Carrying a lower bound's operators from one geometry to the next: two C–C π bonds and one Li–C σ bond of lithium acetylide

Lithium acetylide (C₂HLi, SMILES [Li]C#C, with its heavy atoms numbered from the left). It lies along z. Bond lengths in Å: Li–C2 1.84; C2–C3 1.21. We keep 6 electrons in 6 localized RHF/cc-pVDZ orbitals, and freeze the other 10. Filled in the mean field: 1 = σ(Li–C2), 2 = πx(C2–C3), 3 = πy(C2–C3). Empty: 4 = σ*(Li–C2), 5 = πx*(C2–C3), 6 = πy*(C2–C3).

Let a_p and b_p remove an up and a down electron from orbital p, and E_pq = a_p†a_q + b_p†b_q. Then H = Σ h_pq E_pq + ½ Σ (pq|rs) (E_pq E_rs − δ_qr E_ps) is defined by these rounded integrals, with h_pq = h_qp and (pq|rs) = (qp|rs) = (rs|pq). Any others are set to zero. That can drop small repulsion integrals, apart from their mean field, which we add to h. With that and the rounding, this H is only a model of the active space. Energies are in millihartree.
h11 = −2491, h22 = −2320, h33 = −2320, h44 = −1323, h55 = −2091, h66 = −2091, h14 = 352, h25 = −197, h36 = −197
(11|11) = 593, (11|22) = 374, (11|33) = 374, (11|44) = 334, (11|55) = 432, (11|66) = 432, (22|22) = 456, (22|33) = 418, (22|44) = 250, (22|55) = 472, (22|66) = 438, (33|33) = 456, (33|44) = 250, (33|55) = 438, (33|66) = 472, (44|44) = 241, (44|55) = 270, (44|66) = 270, (55|55) = 521, (55|66) = 480, (66|66) = 521
(12|12) = 25, (13|13) = 25, (14|14) = 62, (15|15) = 48, (16|16) = 48, (23|23) = 19, (24|24) = 8, (25|25) = 129, (26|26) = 13, (34|34) = 8, (35|35) = 13, (36|36) = 129, (45|45) = 10, (46|46) = 10, (56|56) = 21
(11|14) = −121, (11|25) = 118, (11|36) = 118, (22|14) = −59, (22|25) = −4, (22|36) = −3, (33|14) = −59, (33|25) = −3, (33|36) = −4, (44|14) = −42, (44|25) = 51, (44|36) = 51, (55|14) = −84, (55|25) = 13, (55|36) = 11, (66|14) = −84, (66|25) = 11, (66|36) = 13
(12|15) = 31, (12|24) = −3, (12|45) = −11, (13|16) = 31, (13|34) = −3, (13|46) = −11, (14|25) = −39, (14|36) = −39, (15|24) = −5, (15|45) = −17, (16|34) = −5, (16|46) = −17, (23|56) = 17, (24|45) = 6, (25|36) = 103, (26|35) = 13, (34|46) = 6

E₀ is the lowest energy of this finite-basis H for 6 electrons with total spin 0. ⟨H⟩ is linear in the moments γ_pq = ⟨E_pq⟩ and Γ(pq|rs) = ⟨E_pq E_rs⟩ − δ_qr γ_ps, the spin-free one- and two-electron reduced density matrices (RDMs). As H is real, we can take the state to be real, with γ_pq = γ_qp and Γ(pq|rs) = Γ(rs|pq) = Γ(qp|sr). Minimizing ⟨H⟩ over all values of the moments that meet a chosen set of necessary conditions is a semidefinite program, and gives a lower bound (the variational 2-RDM method, or bootstrap).

Our operators are the excitations E_pq, the triplet excitations M_pq = √6 b_p†a_q, the singlet pairs S_pq = b_q a_p + b_p a_q, the triplet pairs T_pq = √6 a_q a_p, the hole pairs S† and T†, and c_p = √2 a_p and c†. The square roots only clear fractions. Averaging a state over all directions of its spin leaves γ and Γ unchanged, so we always do so, for trial states too. Then γ and Γ determine the averages of our operators' products. Normal ordering gives
⟨E_pq†E_rs⟩ = δ_pr γ_qs + Γ(qp|rs)
⟨M_pq†M_rs⟩ = 3δ_pr γ_qs − Γ(qp|rs) − 2Γ(qs|rp)
⟨S_pq†S_rs⟩ = Γ(pr|qs) + Γ(ps|qr)
For holes, add 2δ_pq w_rs + 2δ_rs w_pq − δ_ps w_rq − δ_rq w_ps to each Γ(pq|rs), where w = δ − γ.

The N-representability conditions that we impose are:
- Sum rules, two for the number of electrons and one for the total spin: Σ γ_pp = 6, Σ_r Γ(pq|rr) = 5γ_pq and Σ_r Γ(pr|rq) = −γ_pq.
- Box bounds: 0 ≤ γ_pp ≤ 2, 0 ≤ Γ(pp|qq) ≤ 4, and any other γ is within ±1 and Γ within ±2.
- ⟨A†A⟩ ≥ 0 for each single operator A above.
- The square O†O has ⟨O†O⟩ ≥ 0 for every real combination O of the operators in a chosen basis, so that their moment matrix ⟨A†B⟩ is positive semidefinite. It has a block for each type of operator, and the constant 1 counts as type E. Complete blocks give the P (S, T), Q (S†, T†) and G (E, M) conditions.

This H is small enough to diagonalize, so we do that first. To make a trial state, we take the main kets of the exact lowest state, and optimize and round their amplitudes. This trial state, which we don't normalize, gives an upper bound. In its kets, pq creates the singlet pair a_p†b_q† + a_q†b_p†, and pp creates a_p†b_p†.
ψ = 200|11 22 33⟩ − 24|11 22 66⟩ − 24|11 33 55⟩ − 11|11 25 36⟩ − 11|22 33 44⟩ + 7|11 55 66⟩ − 7|22 33 55⟩ − 7|22 33 66⟩ + 6|14 22 36⟩ + 6|14 25 33⟩ + 5|11 23 56⟩ − 3|11 22 55⟩ − 3|11 33 66⟩ + 3|14 22 33⟩ − 2|14 25 66⟩ − 2|14 36 55⟩ + 2|15 24 33⟩ + 2|16 22 34⟩ + 2|22 44 66⟩ + 2|33 44 55⟩ − |22 36 55⟩ − |25 33 66⟩ + |25 36 44⟩
Its energy is U ≈ −8303.964, and its correlation energy, counted from its first ket, is 73. The orbitals hold 1.98, 1.95, 1.95, 0.01, 0.06 and 0.06 electrons, each rounded separately. By the gap we mean U minus the lower bound, and by a gain or loss a rise or fall of the lower bound. We also solve with complete blocks beforehand, and use that bound and E₀ to judge our progress and decide when to stop.

We start from 87 operators, and add 4 by a quick search that, after each solve, takes the candidate with the highest estimated gain per operator. That gives this basis:
Complete blocks: M, S, T, T†
Block E: E25, E36, E41, E52
The bound is then −8412.0.

At each step we look for single operators or small groups that would rule out the current minimizer, and shortlist them, mainly by cheap estimates that use ψ. We try each candidate by solving again, and keep the one that raises the bound most per operator. Those that we show or work through are picked afterwards: the winner, and a sample that favours large gains and violations. Choices are made before rounding, and ties or very near ties are broken arbitrarily. Gains, losses and computed bounds follow from the rounded gaps, so a very small gain or loss shows as zero. Moments, matrix entries, weights and other diagnostics are each rounded from unrounded values, so they can disagree in the last digits, or show as zero when small. Numbers are computed in floating point unless they are called proved. Proved bounds are rounded outwards, and the windows between them come from the printed numbers, as do percentages. By the minimizer we mean the optimal moments, taken near their analytic centre if they aren't unique.

The dual solution is a certificate: it writes ⟨H⟩ as the bound plus nonnegative terms, such as weighted squares. A term's slack is its value in ψ, so the slacks add up to the gap and show where the bound, or ψ, falls short. In a tight certificate, an operator's square can therefore have a large weight only if the operator nearly annihilates ψ. A certificate's split into squares isn't unique, so squares that we quote in different places can come from different splits. If a square averages to −v at the minimizer, forcing it up to zero should raise the bound by about kv²/2, where k is its stiffness. A new operator often gains more than that, since it allows other squares too. One extra solve gives the stiffness of every square: 1/k = gᵀ(∇²Φ)⁻¹g, where g is the gradient of that average with respect to the independent moments, and Φ = −μ Σ log det is the interior-point solver's barrier, summed over the blocks and scalar inequalities, at the central path's point with μ = gap/200.

Step 1. The gap is 108.0. We try 15 candidates, and show 6.
Terms with most slack, taking at most one from each block: the square of E36 + 0.82 E25 + 0.47 E52 − 0.23 E41 with weight 151 has 38; the square of S66 + 0.41 S33 + 0.38 S44 − 0.31 S36 + … with weight 52 has 21.
(a) The minimizer has Γ(25|36) = −0.65 (−0.27 in ψ; coefficient 206 in ⟨H⟩, counting every term with this moment) and Γ(36|36) = −0.63 (−0.24 in ψ; coefficient 129 in ⟨H⟩). For A = E36, B = E25, C = E63 and D = E52,
⟨A†A⟩ = γ66 + Γ(36|63) = 0.26
⟨A†B⟩ = Γ(25|63) = 0.10, ⟨B†B⟩ = γ55 + Γ(25|52) = 0.15
⟨A†C⟩ = Γ(36|36) = −0.63, ⟨B†C⟩ = Γ(25|36) = −0.65, ⟨C†C⟩ = γ33 + Γ(36|63) = 1.75
⟨A†D⟩ = Γ(25|36) = −0.65, ⟨B†D⟩ = Γ(25|25) = −0.31, ⟨C†D⟩ = Γ(25|63) = 0.10, ⟨D†D⟩ = γ22 + Γ(25|52) = 1.92
So O = A + 0.9B + 0.6C + 0.4D has ⟨O†O⟩ = −0.65, against 0.34 in ψ.
Adding E63 would give the enlarged matrix the lowest eigenvalue −0.35, whose eigenvector's square has stiffness 740, which suggests a gain of 45. It gains 57.2.
(b) The minimizer has Γ(36|36) = −0.635 (−0.24 in ψ; coefficient 129 in ⟨H⟩), Γ(33|33) = 1.728 (1.93 in ψ), γ11 = 1.857, γ33 = 1.747, γ66 = 0.26, Γ(11|11) = 1.84, Γ(13|13) = −0.049, Γ(16|16) = −0.14 and Γ(66|66) = 0.25. For O = S33† + 0.6 S11† + 0.4 S66†,
⟨O†O⟩ = [4 − 4γ33 + 2Γ(33|33)] + 0.36[4 − 4γ11 + 2Γ(11|11)] + 0.16[4 − 4γ66 + 2Γ(66|66)] + 2.4Γ(13|13) + 1.6Γ(36|36) + 0.96Γ(16|16) = 0.468 + 0.091 + 0.554 − 0.118 − 1.016 − 0.134 = −0.155, against 0.26 in ψ.
Adding S11†, S33† and S66† would give eigenvalue −0.10 and stiffness 140, so we expect 0.7. They gain 2.5.
Gains from other candidates: E14 → 16.2; E14 and E63 → 69.7; E32, E35 and E65 → 1.0; E33 → 3.2.
We keep E63, which moves an electron from πy(C2–C3) to πy*(C2–C3). To see why E25 and E63 go together, note that E25|11 25 36⟩ = 2 E63|11 22 33⟩ and E25|11 23 56⟩ = −E63|11 22 33⟩. In ψ, |11 25 36⟩, |11 23 56⟩ and |11 22 33⟩ have amplitudes −11, 5 and 200, so they cancel in E25 + 0.14 E63. Its square averages to 0.034 in ψ, against 0.070 for E25 alone. The new certificate has E63 in the square of E25 + E36 + 0.33 E52 + 0.33 E63 + …, with weight 129, and its cross terms with E63 supply 85 of the coefficient 206 of Γ(25|36) in ⟨H⟩.

Step 2. The gap is 50.8. We try 15 candidates, and show 7.
Slack in each block or other part of the certificate, leaving out any that rounds to zero: E 11, M 21, S 16, T 1, T† 2.
Terms with most slack: the square of E25 + E36 + 0.33 E52 + 0.33 E63 + … with weight 129 has 11; the square of S44 + 0.63 S55 + 0.63 S66 + 0.35 S11 + … with weight 30 has 9.
(a) The minimizer has Γ(33|33) = 1.817 (1.93 in ψ), Γ(36|36) = −0.40 (−0.24 in ψ; coefficient 129 in ⟨H⟩), Γ(13|13) = −0.045 (0.01 in ψ; coefficient 25 in ⟨H⟩), γ11 = 1.897, γ33 = 1.867, γ66 = 0.13, Γ(11|11) = 1.88, Γ(16|16) = −0.18 and Γ(66|66) = 0.11. For O = S33† + 0.6 S11† + 0.3 S66†,
⟨O†O⟩ = [4 − 4γ33 + 2Γ(33|33)] + 0.36[4 − 4γ11 + 2Γ(11|11)] + 0.09[4 − 4γ66 + 2Γ(66|66)] + 2.4Γ(13|13) + 1.2Γ(36|36) + 0.72Γ(16|16) = 0.166 + 0.062 + 0.333 − 0.108 − 0.480 − 0.130 = −0.157, against 0.11 in ψ.
Adding S11†, S33† and S66† would give eigenvalue −0.11 and stiffness 170, so we expect 1.0. They gain 1.9.
(b) The minimizer has Γ(14|14) = −0.40 (−0.11 in ψ; coefficient 62 in ⟨H⟩) and Γ(14|52) = 0.04 (−0.03 in ψ; coefficient −78 in ⟨H⟩). For A = E14, B = E25, C = E41 and D = E52,
⟨A†A⟩ = γ44 + Γ(14|41) = 0.11
⟨A†B⟩ = Γ(14|52) = 0.04, ⟨B†B⟩ = γ55 + Γ(25|52) = 0.15
⟨A†C⟩ = Γ(14|14) = −0.40, ⟨B†C⟩ = Γ(14|25) = 0.24, ⟨C†C⟩ = γ11 + Γ(14|41) = 1.91
⟨A†D⟩ = Γ(14|25) = 0.24, ⟨B†D⟩ = Γ(25|25) = −0.40, ⟨C†D⟩ = Γ(14|52) = 0.04, ⟨D†D⟩ = γ22 + Γ(25|52) = 1.88
So O = A − 0.9B + 0.3C − 0.3D has ⟨O†O⟩ = −0.24, against 0.18 in ψ.
Adding E14 would give eigenvalue −0.22 and stiffness 330, so we expect 8.0. It gains 12.5.
Gains from other candidates: the constant → 0.7; E23, E26 and E56 → 4.1; E44 → 0.9; S11†, S22† and S55† → 1.9; S11† and S36† → 0.0.
We keep E14, which moves an electron from σ*(Li–C2) to σ(Li–C2). Since E14 takes an electron from the nearly empty σ*(Li–C2), it nearly annihilates ψ, and its square averages to only 0.018 there. The new certificate has E14 in the square of E25 + E36 + 0.35 E52 − 0.32 E14 + …, with weight 122, and its cross terms with E14 supply all of the coefficient −78 of Γ(14|52) in ⟨H⟩.

In tables, O combines the new operators, and perhaps some already in the basis, so that its square has a negative average at the minimizer.

Steps 3 to 9, showing only what we keep:
step | gap | add | O | ⟨O†O⟩ | in ψ | gain
3 | 38.3 | E11, E22 | E36 + 0.7 E11 − 0.7 E22 + 0.3 E63 | −0.19 | 0.15 | 11.3
4 | 27.04 | E33 | E14 − 0.7 E11 + 0.7 E33 + 0.1 E41 | −0.048 | 0.068 | 3.07
5 | 23.97 | E44 | E25 + E36 + 0.6 E44 + 0.3 E52 + 0.3 E63 − 0.1 E41 | −0.043 | 0.024 | 1.92
6 | 22.05 | 1 | E11 + 0.9 E44 − 0.3 E22 − 1.4 | −0.018 | 0.017 | 2.84
7 | 19.21 | S11†, S33†, S44†, S66† | S11† + 0.9 S33† + 0.2 S66† + 0.1 S44† | −0.20 | 0.030 | 2.72
8 | 16.49 | S22†, S55† | S22† + 0.9 S11† + 0.2 S55† | −0.13 | 0.029 | 4.54
9 | 11.95 | S14†, S25†, S36† | S14† − 0.9 S25† − 0.9 S36† − 0.8 S11† | −0.042 | 0.061 | 0.69

With 16 operators added, the gap is 11.26. We stop here, and accept this gap against the 6.66 that complete blocks would leave. We try removing each operator in turn, and drop 42 that add little. We keep these, with a gap of 12.10:
Block E: 1, E11, E14, E22, E25, E33, E36, E41, E44, E52, E63
Block M: all but M11, M23, M24, M26, M32, M34, M35, M42, M43, M53, M56, M62 and M65
Block S: all but S14, S15, S16, S24, S26, S34 and S35
Block S†: S11†, S14†, S22†, S25†, S33†, S36†, S44†, S55†, S66†
Block T†: T15†, T16†, T24†, T25†, T26†, T34†, T35†, T36†

The sum-of-squares certificate for the conditions that we chose, rounded to rational numbers and verified in exact arithmetic, proves E₀ ≥ −8316.07. These are some of its main squares:
weight | operator | slack
187 | E25 + 0.64 E36 + 0.31 E11 − 0.38 + … | 1.4
111 | E36 + 0.19 E11 − 0.16 E14 − 0.23 + … | 0.5
104 | M55 + M66 + 0.79 M22 + 0.79 M33 + … | 1.4
92 | S11† − 0.38 S14† + 0.13 S22† + 0.13 S33† + … | 1.0
Since E25 puts an electron into the nearly full πx(C2–C3), it nearly annihilates ψ, and its square averages to only 0.070 there.
The sum M22 + M55 is √6 times the spin-lowering operator of πx(C2–C3) and πx*(C2–C3) together, whose spins largely cancel: its square averages to 0.016 in ψ, against 0.066 for M55 alone.

With the trial state, we have proved −8316.07 ≤ E₀ ≤ −8303.96, a window of 12.11, or 17% of ψ's correlation energy. Our earlier diagonalization gave E₀ ≈ −8304.80, so the lower bound is off by 11.27 and the upper by 0.84.

The next geometry: two C–C π bonds and one Li–C σ bond of lithium acetylide with its C2–C3 bond stretched to 1.95 Å. We number each geometry's orbitals to match the last as well as we can, by their names, integrals and mean-field density, and carry each operator over by those numbers. H now has these integrals:
h11 = −2604, h22 = −1932, h33 = −1932, h44 = −1224, h55 = −1919, h66 = −1919, h14 = 282, h25 = −304, h36 = −304
(11|11) = 588, (11|22) = 368, (11|33) = 368, (11|44) = 305, (11|55) = 381, (11|66) = 381, (22|22) = 356, (22|33) = 331, (22|44) = 226, (22|55) = 388, (22|66) = 361, (33|33) = 356, (33|44) = 226, (33|55) = 361, (33|66) = 388, (44|44) = 223, (44|55) = 224, (44|66) = 224, (55|55) = 451, (55|66) = 415, (66|66) = 451
(12|12) = 49, (13|13) = 49, (14|14) = 42, (15|15) = 51, (16|16) = 51, (23|23) = 13, (24|24) = 11, (25|25) = 144, (26|26) = 12, (34|34) = 11, (35|35) = 12, (36|36) = 144, (45|45) = 7, (46|46) = 7, (56|56) = 18
(11|14) = −100, (11|25) = 151, (11|36) = 151, (22|14) = −46, (22|25) = 19, (22|36) = 16, (33|14) = −46, (33|25) = 16, (33|36) = 19, (44|14) = −22, (44|25) = 56, (44|36) = 56, (55|14) = −56, (55|25) = −13, (55|36) = −11, (66|14) = −56, (66|25) = −11, (66|36) = −13
(12|15) = 50, (12|45) = −11, (13|16) = 50, (13|46) = −11, (14|25) = −36, (14|36) = −36, (15|24) = −4, (15|45) = −13, (16|34) = −4, (16|46) = −13, (23|56) = 14, (24|45) = 6, (25|36) = 120, (26|35) = 12, (34|46) = 6

As before, we first diagonalize H, solve with complete blocks, and make a trial state:
ψ = 100|11 22 33⟩ − 30|11 22 66⟩ − 30|11 33 55⟩ + 16|11 55 66⟩ + 12|11 23 56⟩ − 3|11 22 55⟩ − 3|11 25 36⟩ − 3|11 33 66⟩ − 3|22 33 44⟩ − 3|22 33 55⟩ − 3|22 33 66⟩ − 2|11 22 36⟩ − 2|11 25 33⟩ + 2|14 22 36⟩ + 2|14 25 33⟩ + |14 22 33⟩ − |14 25 66⟩ − |14 36 55⟩ + |15 24 33⟩ + |16 22 34⟩
Its energy is U ≈ −7732.037, and its correlation energy, counted from its first ket, is 142. The orbitals hold 1.99, 1.76, 1.76, 0.00, 0.24 and 0.24 electrons, each rounded separately.

With the same 65 operators, the bound is −7760.56 and the gap is 28.52. This is what removing some of them would lose, for the last H and for this one:
operator | loss before | loss now
E44 | 298 | 510
M13 | 1.66 | 26.2
M33 | 3.91 | 5.4
S11 | 1.85 | 0.78
S33 | 3.37 | 6.2
S14† | 93.4 | 72.9
S44† | 2.57 | 1.7

Step 1. The gap is 28.52. We try 25 candidates, and show 9.
(a) The minimizer has Γ(33|55) = 0.57 (0.34 in ψ) and Γ(11|55) = 0.57 (0.48 in ψ). For A = E55, B = E22, C = E11 and D = E33,
⟨A†A⟩ = γ55 + Γ(55|55) = 0.46
⟨A†B⟩ = Γ(22|55) = 0.019, ⟨B†B⟩ = γ22 + Γ(22|22) = 3.29
⟨A†C⟩ = Γ(11|55) = 0.574, ⟨B†C⟩ = Γ(11|22) = 3.33, ⟨C†C⟩ = γ11 + Γ(11|11) = 3.89
⟨A†D⟩ = Γ(33|55) = 0.57, ⟨B†D⟩ = Γ(22|33) = 2.92, ⟨C†D⟩ = Γ(11|33) = 3.33, ⟨D†D⟩ = γ33 + Γ(33|33) = 3.29
So O = A + 0.9B − 0.6C − 0.4D has ⟨O†O⟩ = −0.16, against 0.091 in ψ.
Adding E55 would give eigenvalue −0.10 and stiffness 260, so we expect 1.3. It gains 5.09.
(b) The minimizer has Γ(22|66) = 0.57 (0.34 in ψ), Γ(25|36) = −0.57 (−0.33 in ψ; coefficient 240 in ⟨H⟩), γ33 = 1.69, γ66 = 0.314, Γ(26|35) = −0.17, Γ(26|62) = −0.29, Γ(33|55) = 0.57 and Γ(35|53) = −0.29. For O = M26 − 0.3 M53,
⟨O†O⟩ = [3γ66 − 2Γ(22|66) − Γ(26|62)] + 0.09[3γ33 − 2Γ(33|55) − Γ(35|53)] + 0.6[2Γ(25|36) + Γ(26|35)] = 0.09 + 0.38 − 0.79 = −0.32, against 0.17 in ψ.
Adding M26 and M53 would give eigenvalue −0.28 and stiffness 45, so we expect 1.8. They gain 2.21, though neither helps alone.
Gains from other candidates: E23 and E56 → 4.08; E66 → 5.09; M35 and M62 → 2.21; S14 → 0.60; S23† and S56† → 1.08; T12† → 0.05; T14† → 0.07.
We keep E55, which counts the electrons in πx*(C2–C3). The sum E22 + E55 counts the electrons in πx(C2–C3) and πx*(C2–C3) together, and that number fluctuates much less than its parts: its variance is 0.0084 in ψ, against 0.37 for E55 alone. The new certificate has E55 in the square of E55 + 0.9 E22 + 0.5 E11 − 3 + …, with weight 57.

Step 2. The gap is 23.43. We try 23 candidates, and show 8.
Slack by part: E 9.5, M 6.9, S 3.9, S† 2.2, T† 0.9.
Terms with most slack: the square of E25 + E36 + 0.69 E11 − 1.97 + … with weight 97 has 6; the square of M25 − M36 − 0.64 M22 + 0.64 M33 + … with weight 5.2 has 2.1; the square of S11† − 0.48 S14† + 0.34 S25† + 0.34 S36† + … with weight 90 has 1.7.
(a) The minimizer has Γ(24|45) = 0.019 (0.000 in ψ; coefficient 12 in ⟨H⟩) and Γ(15|24) = 0.11 (−0.01 in ψ; coefficient −8 in ⟨H⟩). For A = S45, B = S24 and C = S12,
⟨A†A⟩ = Γ(44|55) + Γ(45|54) = 0.036
⟨A†B⟩ = Γ(24|45) + Γ(25|44) = 0.029, ⟨B†B⟩ = Γ(22|44) + Γ(24|42) = 0.007
⟨A†C⟩ = Γ(14|25) + Γ(15|24) = 0.25, ⟨B†C⟩ = Γ(12|24) + Γ(14|22) = 0.01, ⟨C†C⟩ = Γ(11|22) + Γ(12|21) = 1.70
So O = A − 0.9B − 0.1C has ⟨O†O⟩ = −0.042, against 0.012 in ψ.
Adding S24 would give eigenvalue −0.024 and stiffness 210, so we expect 0.06. It gains 0.17.
(b) The minimizer has Γ(22|33) = 2.98 (3.17 in ψ) and Γ(25|36) = −0.51 (−0.33 in ψ; coefficient 240 in ⟨H⟩). For A = S23† and B = S56†,
⟨A†A⟩ = 2 − γ22 − γ33 + Γ(22|33) + Γ(23|32) = 0.06
⟨A†B⟩ = Γ(25|36) + Γ(26|35) = −0.61, ⟨B†B⟩ = 2 − γ55 − γ66 + Γ(55|66) + Γ(56|65) = 1.68
So O = A + 0.3B has ⟨O†O⟩ = −0.15, against 0.012 in ψ.
Adding S23† and S56† would give eigenvalue −0.14 and stiffness 310, so we expect 3.0. They gain 2.69, though neither helps alone.
Gains from other candidates: E13, E31 and E64 → 1.23; E23 and E56 → 2.31; M42 → 0.51; M43 → 0.51; S14 → 0.35; T14† → 0.05.
We keep S23† and S56†. Note that S23†|11 23 56⟩ = −2 S56†|11 22 33⟩ and S23†|11 25 36⟩ = S56†|11 22 33⟩. In ψ, |11 23 56⟩, |11 25 36⟩ and |11 22 33⟩ have amplitudes 12, −3 and 100, so they cancel in S23† + 0.27 S56†. Its square averages to 0.012 in ψ, against 0.15 for S23† alone. The new certificate has S56† in the square of S23† + 0.31 S56†, with weight 30, and its cross terms with S56† supply 19 of the coefficient 24 of Γ(26|35) in ⟨H⟩.

With 3 operators added, the gap is 20.74. We stop here, and accept this gap against the 13.42 that complete blocks would leave. We try removing each operator in turn, and drop M21, M31, M41, T15†, T16†, T24† and T34†, which add little. The gap is then 21.73.

The sum-of-squares certificate for the conditions that we chose, rounded to rational numbers and verified in exact arithmetic, proves E₀ ≥ −7753.77. These are some of its main squares:
weight | operator | slack
105 | E36 + 0.87 E25 + 0.66 E11 − 1.9 + … | 6.0
98 | M33 + M22 + 0.93 M55 + 0.93 M66 + … | 0.7
42 | E55 + 0.96 E22 − 0.48 E14 − 2.05 + … | 0.6
10 | M36 − 0.99 M25 + 0.27 M22 − 0.24 M63 + … | 1.8
The sum M22 + M33 is √6 times the spin-lowering operator of πx(C2–C3) and πy(C2–C3) together, whose spins largely cancel: its square averages to 0.028 in ψ, against 0.18 for M33 alone.

With the trial state, we have proved −7753.77 ≤ E₀ ≤ −7732.03, a window of 21.74, or 15% of ψ's correlation energy. Our earlier diagonalization gave E₀ ≈ −7733.82, so the lower bound is off by 19.95 and the upper by 1.79.

The next geometry: 6 electrons in 6 orbitals of lithium acetylide with its C2–C3 bond stretched to 2.85 Å. The orbitals are now 1 = σ(Li–C2), 2 = πx(Li–C2–C3), 3 = πy(Li–C2–C3), 4 = σ*(Li–C2), 5 = πx*(C2–C3), 6 = πy*(C2–C3). H now has these integrals:
h11 = −2688, h22 = −1902, h33 = −1902, h44 = −1231, h55 = −1476, h66 = −1476, h14 = 294, h25 = −413, h36 = −413
(11|11) = 560, (11|22) = 404, (11|33) = 404, (11|44) = 290, (11|55) = 263, (11|66) = 263, (22|22) = 343, (22|33) = 316, (22|44) = 238, (22|55) = 290, (22|66) = 272, (33|33) = 343, (33|44) = 238, (33|55) = 272, (33|66) = 290, (44|44) = 220, (44|55) = 171, (44|66) = 171, (55|55) = 461, (55|66) = 420, (66|66) = 461
(12|12) = 71, (13|13) = 71, (14|14) = 35, (15|15) = 26, (16|16) = 26, (23|23) = 14, (24|24) = 15, (25|25) = 118, (26|26) = 8, (34|34) = 15, (35|35) = 8, (36|36) = 118, (45|45) = 4, (46|46) = 4, (56|56) = 21
(11|14) = −92, (11|25) = 140, (11|36) = 140, (22|14) = −52, (22|25) = 66, (22|36) = 57, (33|14) = −52, (33|25) = 57, (33|36) = 66, (44|14) = −18, (44|25) = 57, (44|36) = 57, (55|14) = −28, (55|25) = −89, (55|36) = −77, (66|14) = −28, (66|25) = −77, (66|36) = −89
(12|15) = 43, (12|24) = −3, (12|45) = −8, (13|16) = 43, (13|34) = −3, (13|46) = −8, (14|25) = −30, (14|36) = −30, (15|24) = −4, (15|45) = −6, (16|34) = −4, (16|46) = −6, (23|26) = 5, (23|35) = 5, (23|56) = 9, (24|45) = 6, (25|36) = 101, (26|35) = 8, (26|56) = −6, (34|46) = 6, (35|56) = −6

As before, we first diagonalize H, solve with complete blocks, and make a trial state:
ψ = 100|11 22 33⟩ − 28|11 22 66⟩ − 28|11 33 55⟩ − 21|11 25 36⟩ − 16|11 25 66⟩ − 16|11 36 55⟩ − 10|11 22 36⟩ − 10|11 25 33⟩ − 7|11 55 66⟩ + 3|11 23 56⟩ − 2|22 33 44⟩ + |14 22 36⟩ + |14 25 33⟩ − |14 25 66⟩ − |14 36 55⟩ − |14 55 66⟩
Its energy is U ≈ −7711.004. The orbitals hold 2.00, 1.64, 1.64, 0.00, 0.36 and 0.36 electrons.

With the same 61 operators, the bound is −7749.0 and the gap is 38.0. This is what removing some of them would lose, for the last H and for this one:
operator | loss before | loss now
E36 | 257.0 | 267
M12 | 32.0 | 22.0
M46 | 0.83 | 0.0
S13 | 1.31 | 0.1
S45 | 1.31 | 0.1
S56 | 2.24 | 0.3
T25† | 7.87 | 3.8
T26† | 1.93 | 0.3

Step 1. The gap is 38.0. We try 22 candidates, and show 10.
(a) The minimizer has Γ(35|56) = 0.13 (−0.16 in ψ; coefficient −12 in ⟨H⟩), Γ(36|55) = 0.55 (0.30 in ψ; coefficient −154 in ⟨H⟩), Γ(56|65) = −0.49 (−0.11 in ψ; coefficient 21 in ⟨H⟩), Γ(33|55) = 0.60, Γ(35|53) = −0.11 and Γ(55|66) = 0.62. For O = S56 − 0.8 S35,
⟨O†O⟩ = [Γ(55|66) + Γ(56|65)] + 0.64[Γ(33|55) + Γ(35|53)] − 1.6[Γ(35|56) + Γ(36|55)] = 0.13 + 0.31 − 1.09 = −0.65, against 0.059 in ψ.
Adding S35 would give eigenvalue −0.39 and stiffness 110, so we expect 8.4. It gains 7.6.
(b) The minimizer has Γ(23|65) = −0.63 (−0.25 in ψ; coefficient 18 in ⟨H⟩) and Γ(26|65) = 0.13 (−0.16 in ψ; coefficient −12 in ⟨H⟩). For A = S56, B = S26 and C = S35,
⟨A†A⟩ = Γ(55|66) + Γ(56|65) = 0.12
⟨A†B⟩ = Γ(25|66) + Γ(26|65) = 0.68, ⟨B†B⟩ = Γ(22|66) + Γ(26|62) = 0.49
⟨A†C⟩ = Γ(35|56) + Γ(36|55) = 0.68, ⟨B†C⟩ = Γ(23|65) + Γ(25|63) = −0.54, ⟨C†C⟩ = Γ(33|55) + Γ(35|53) = 0.49
So O = A − 0.8B − 0.8C has ⟨O†O⟩ = −2.1, against 0.18 in ψ.
Adding S26 and S35 would give eigenvalue −1.0 and stiffness 53, so we expect 27. They gain 18.2, and separately they gain 7.6 and 7.6.
(c) The minimizer has Γ(25|66) = 0.55 (0.30 in ψ; coefficient −154 in ⟨H⟩) and Γ(25|63) = 0.09 (0.43 in ψ; coefficient 202 in ⟨H⟩). For A = M26, B = M23 and C = M56,
⟨A†A⟩ = 3γ66 − 2Γ(22|66) − Γ(26|62) = 0.73
⟨A†B⟩ = 3γ36 − 2Γ(22|36) − Γ(23|62) = 1.23, ⟨B†B⟩ = 3γ33 − 2Γ(22|33) − Γ(23|32) = 1.09
⟨A†C⟩ = −2Γ(25|66) − Γ(26|65) = −1.22, ⟨B†C⟩ = −Γ(23|65) − 2Γ(25|63) = 0.45, ⟨C†C⟩ = 3γ66 − 2Γ(55|66) − Γ(56|65) = 1.09
So O = A − 0.7B + 0.7C has ⟨O†O⟩ = −2.1, against 0.40 in ψ.
Adding M23, M26 and M56 would give eigenvalue −1.0 and stiffness 27, so we expect 14. They gain 11.2, though none of them helps alone.
Gains from other candidates: E32 and E65 → 3.8; M24 → 0.2; M32, M35 and M65 → 11.2; M42 → 1.2; S26† → 7.6; S26† and S35† → 16.6; S35† → 7.6.
We keep S26 and S35.

With 2 operators added, the gap is 19.80. We stop here, and accept this gap against the 12.08 that complete blocks would leave. We try removing each operator in turn, and drop 11 that add little. We keep these, with a gap of 20.78:
Block E: 1, E11, E14, E22, E25, E33, E36, E41, E44, E52, E55, E63
Block M: M12, M13, M14, M15, M16, M22, M25, M33, M36, M44, M52, M54, M55, M63, M64, M66
Block S: S22, S23, S25, S26, S33, S35, S36, S44, S55, S56, S66
Block S†: S11†, S14†, S22†, S23†, S25†, S33†, S36†, S44†, S55†, S56†, S66†
Block T†: T25†, T36†

The sum-of-squares certificate for the conditions that we chose, rounded to rational numbers and verified in exact arithmetic, proves E₀ ≥ −7731.79. These are some of its main squares:
weight | operator | slack
140 | E14 + 0.33 E44 − 0.16 E52 + 0.41 + … | 2.4
122 | E11 + 0.96 E44 + 0.83 E22 − 4.8 + … | 7.1
91 | M55 + M66 + 0.98 M33 + 0.98 M22 + … | 0.1
18 | S66 − 0.87 S36 + 0.27 S33 + 0.26 S55 + … | 0.3

With the trial state, we have proved −7731.79 ≤ E₀ ≤ −7711.00, a window of 20.79. Our earlier diagonalization gave E₀ ≈ −7712.56, so the lower bound is off by 19.23 and the upper by 1.56.

Here is a summary, with the gap that each H has if we give it the final basis, or complete blocks:
C2–C3 in Å | gap at first | added | dropped | kept | gap then | with the final basis | with complete blocks
1.21 | 108.0 | 16 | 42 | 65 | 12.10 | 20.62 | 6.66
1.95 | 28.52 | 3 | 7 | 61 | 21.73 | 27.66 | 13.42
2.85 | 38.0 | 2 | 11 | 52 | 20.78 | 20.78 | 12.08